Weighted Anderson clusters for a spin-(½, ½, 1) Heisenberg strip with three sites, one hexagon and one octagon per cell

Each cell n ∈ ℤ has spins aₙ, bₙ and cₙ of lengths ½, ½ and 1 (ħ = 1), and

H = Σₙ [aₙ·bₙ + bₙ·aₙ₊₁ + aₙ·cₙ + cₙ·aₙ₊₂].

Bound the ground-state energy per cell, e, by sharing each coupling among its copies in a finite cluster, equally and then optimally.

Gaps and percentage ranges come from the printed, rounded bounds, and the ranges are rounded outwards (lower ends down, upper ends up). A tiny safety margin can put a bound just below a level that is a round number.

If the translates of K add up to H, then e is at least K's lowest level. All bounds are verified and rounded outwards. On the consecutive sites c₁, a₂, b₂, c₂, a₃ (written c₁…a₃), equal shares give

K = a₂·b₂ + b₂·a₃ + a₂·c₂ + c₁·a₃.

The sectors of K begin at −2.273 for total spin ½ (6 multiplets), −2.4541 for 3/2 (7), −0.707 for 5/2 (4) and 1.5 for 7/2 (1). The lowest is a root of 16λ⁴ + 32λ³ − 32λ² − 36λ − 3. So e ≥ −2.455.

On c₁…c₃, equal shares give

K = (1/2) (a₂·b₂ + a₃·b₃ + a₂·c₂ + a₃·c₃) + b₂·a₃ + c₁·a₃.

The lowest sectors of K begin at −1.641 for total spin 0 (13 multiplets), −1.843 for 1 (30), −2.055 for 2 (29) and −2.1431 for 3 (17). So e ≥ −2.144.

The lowest multiplet has ⟨a₂·b₂⟩ = −0.312 and ⟨a₃·b₃⟩ = −0.263; ⟨a₂·c₂⟩ = −0.91 and ⟨a₃·c₃⟩ = −0.53. To first order, moving part of a positive coupling to a copy with a higher mean raises the level. Optimizing and rounding gives

K = a₃·b₃ + b₂·a₃ + a₃·c₃ + c₁·a₃.

The lowest sectors of K begin at −2.00000 for total spin 1, −2 for 2, −2 for 3 and −2 for 4. So e ≥ −2.00001. These shares leave a₂ and c₂ out altogether. This cluster's −2.000 in the table below uses the shares before rounding.

Matrix-product states of bond dimension χ give e ≤ −1.737 (χ = 2), −1.949 (χ = 4) and −1.952 (χ = 8 to 48). For 10 of the 17 clusters tried, picked by their results, the table has the lower bound with equal shares, that level's total spin, and the bound with optimized shares. A gap is the distance to −1.952 as a fraction of |e| ≈ 1.952.

cluster | spins | states | equal shares | total spin | gap | optimized | gap | time
c₁…a₃ | 5 | 72 | −2.455 | 3/2 | 26% | −2.455 | 26% | 0.01 s
b₁…a₃ | 6 | 144 | −2.412 | 2 | 24% | −2.410 | 23% | 0.01 s
c₁…c₃ | 7 | 432 | −2.144 | 3 | 9.8% | −2.000 | 2.5% | 0.03 s
a₁…b₃ | 8 | 576 | −2.334 | 2 | 20% | −2.315 | 19% | 0.07 s
b₁…c₃ | 8 | 864 | −2.124 | 7/2 | 8.8% | −1.999 | 2.4% | 0.06 s
c₁…a₄ | 8 | 864 | −2.189 | 5/2 | 12% | −2.000 | 2.5% | 0.09 s
b₁…a₄ | 9 | 1728 | −2.159 | 3 | 11% | −1.999 | 2.4% | 0.2 s
c₁…c₄ | 10 | 5184 | −2.054 | 4 | 5.2% | −1.989 | 1.9% | 0.3 s
b₁…c₄ | 11 | 10368 | −2.044 | 9/2 | 4.7% | −1.988 | 1.8% | 1 s
c₁…a₅ | 11 | 10368 | −2.101 | 7/2 | 7.6% | −1.987 | 1.8% | 0.7 s

So −1.987 ≤ e ≤ −1.952. The lower bound comes from the row c₁…a₅, whose shares are listed below. Optimized, c₁…c₃ already beats the −2.044 of eleven spins with equal shares. The cluster a₁…b₃, which cuts b₀·a₁, c₋₁·a₁, c₀·a₂ on the left and b₃·a₄, a₃·c₃, c₂·a₄ on the right, leaves an optimized gap of 0.363, which is 7.7 times the 0.047 of b₁…c₃, which cuts a₁·b₁, a₁·c₁, c₀·a₂ on the left and b₃·a₄, c₂·a₄, c₃·a₅ on the right. On b₁…a₄ optimizing gains 0.160. With the rest kept equal, reweighting aₙ·bₙ alone recovers 1% of the unrounded gain; bₙ·aₙ₊₁ alone, 1%; aₙ·cₙ alone, 1%; cₙ·aₙ₊₂ alone, 16% (separate gains need not add up).

On c₁…a₅, the rounded shares below, listed from left to right, prove e ≥ −1.987. At the optimum, some state of the lowest level gives all copies of a term one mean. The means are uncertified.

term | copies' means at equal shares | new shares | common mean at the optimum | trial state
aₙ·bₙ | −0.39, −0.32, −0.30 | 0.03, 0.52, 0.45 | −0.319 | −0.321
bₙ·aₙ₊₁ | −0.30, −0.32, −0.39 | 0.44, 0.53, 0.03 | −0.319 | −0.321
aₙ·cₙ | −0.83, −0.63, −0.69 | 0.03, 0.49, 0.48 | −0.674 | −0.655
cₙ·aₙ₊₂ | −0.69, −0.63, −0.83 | 0.48, 0.49, 0.03 | −0.674 | −0.655

The classical energy is −1.5, so fluctuations deepen it by 30.1 to 32.5%. Linear spin-wave theory gives −1.9415, above [−1.987, −1.952].

With coupling J on cₙ·aₙ₊₂, the cluster c₁…c₃ has these rounded best shares. The upper bounds use χ ≤ 16.

J | equal-share bound | shares of aₙ·bₙ | aₙ·cₙ | e ≥ | e ≤
0.25 | −1.659 | 0, 1 | 0, 1 | −1.589 | −1.551
0.5 | −1.792 | 0, 1 | 0, 1 | −1.704 | −1.662
1.5 | −2.561 | 0, 1 | 0, 1 | −2.362 | −2.309
2 | −3.010 | 0, 1 | 0, 1 | −2.766 | −2.709